Rydberg blockade on a 12-site patch of the honeycomb lattice, at detuning Δ = 1.5

12 atoms sit on a triangular grid of spacing 1 (dots are empty):
 .   .   1   .
   .   2   .
 3   .   4   5
   6   7   .
 8   .   9  10
   .  11   .
 .   .  12   .
A radius of 1.9 blockades 28 pairs. No such pair may be doubly excited. In units of half the Rabi frequency, H = −Σ σˣᵢ − Δk on the allowed configurations, where k counts excited atoms and Δ = 1.5. Bound the lowest energy E₀.

Bounds, including those on Hψ/ψ, ⟨k⟩ and the cliques' levels, are rounded outwards (lower ones down, upper ones up). Widths come from the printed bounds.

Keeping the blockade only inside the cliques {1,2,4}, {3,6,7,8}, {5,10}, {9,11,12} enlarges the space, which can only lower the energy. Each clique is then a superatom whose drive grows as √size, with lowest level −(1.5 + √(2.25 + 4×4))/2 > −2.887, −(1.5 + √(2.25 + 4×3))/2 > −2.638 and −(1.5 + √(2.25 + 4×2))/2 > −2.351, so E₀ ≥ −2.887 − 2×2.638 − 2.351 = −10.514.

Off-diagonal elements are ≤ 0, so E₀ ≥ min Hψ/ψ for any ψ > 0 (Barta). The N(k) configurations with k excitations leave at most F(k) atoms free to be excited. Take ψ = 0.88ᵏ. Then Hψ/ψ (last column) is lowest for an excited set that leaves the most free:
k | N | such a set | its free atoms | F | −k/0.88 − 1.5k − 0.88F ≥
0 | 1 | {} | {1…12} | 12 | −10.56
1 | 12 | {1} | {3,5…12} | 9 | −10.56
2 | 38 | {1,5} | {3,6,8,9,11,12} | 6 | −10.56
3 | 41 | {1,3,5} | {9,11,12} | 3 | −10.55
4 | 14 | {1,3,5,9} | {} | 0 | −10.55
So this ψ gives E₀ ≥ −10.56. From above, ψ = 1.2ᵏ weights the rows by N×1.44ᵏ ≈ 1, 17.3, 78.8, 122, 60.2. The unrounded weights give ⟨k⟩ ≥ 2.799, so E₀ ≤ −(1.5 + 2/1.2)⟨k⟩ ≤ −8.86.

Now let ψ be any function of k. Barta gives E₀ ≥ −10.55 if every ratio r(k) = ψ(k+1)/ψ(k) has F(k)r(k) ≤ 10.55 − 1.5k − k/r(k−1). Rounding each down:
  r(0) = 10.55/12 → 0.87916
  r(1) = (10.55 − 1.5 − 1/0.87916)/9 → 0.87917
  r(2) = (10.55 − 3 − 2/0.87917)/6 → 0.87918
  r(3) = (10.55 − 4.5 − 3/0.87918)/3 → 0.87924
and finally 10.55 − 6 − 4/0.87924 ≈ 0.00062 ≥ 0. This is a tridiagonal eigenproblem with squared off-diagonals (k+1)F(k) = 12, 18, 18, 12. Rayleigh's upper bound replaces F(k) by its mean (k+1)N(k+1)/N(k), giving 12, 2²×38/12 ≈ 12.7, 3²×41/38 ≈ 9.71, 4²×14/41 ≈ 5.46.

Or each excited atom brings its own factor:
atoms | neighbours | factor | true occupation ≈
1, 12 | 1: {2,4} | 1.1 | 0.62
3, 8 | 3: {2,6,7,8} | 0.88 | 0.25
5, 10 | 5: {2,4,7,10} | 1.08 | 0.35
2, 11 | 2: {1,3,4,5,7} | 0.76 | 0.06
6 | 6: {3,4,7,8,9} | 0.88 | 0.18
4, 9 | 4: {1,2,5,6,7,9} | 0.76 | 0.06
7 | 7: {2…6,8,9,10,11} | 0.25 | 0.005
Of the 106 configurations, none is worse than the first of these three:
  {1,7,12} excited, none free: −4.5 − 2/1.1 − 1/0.25 ≥ −10.319
  none excited, all free: −2×1.1 − 4×0.76 − 3×0.88 − 2×1.08 − 0.25 ≥ −10.290
  {1,3,5,9} excited, none free: −6 − 1/1.1 − 1/0.88 − 1/1.08 − 1/0.76 ≥ −10.288
So E₀ ≥ −10.319, against −10.56 with one factor.

Barta's and Rayleigh's bounds, each optimized separately, with parameters counted after symmetry and widths relative to the 3.3621 that driving provably gains below −6:
  ψ(k), from the two tridiagonal eigenvalues (4 parameters): [−10.5499, −8.9134], 49%
  a factor per excited atom (7 parameters): [−10.2886, −9.3011], 29%
  × a function of k (10 parameters): [−9.9250, −9.3062], 18%
  × a factor per free atom (16 parameters): [−9.5635, −9.3554], 6.2%
  × pair factors at distance 2 in the blockade graph (29 parameters): [−9.4454, −9.3596], 2.6%
  eigenvector (all 106 configurations): [−9.3622, −9.3621]

Elsewhere ψ(k) gives [−2.59, −2.37] at Δ = −4, [−6.93, −5.65] at Δ = 0, [−12.01, −10.38] at Δ = 2 and [−80.60, −80.27] at Δ = 20. For large Δ the ends approach −4Δ − 12/Δ and −4Δ − 5.46/Δ.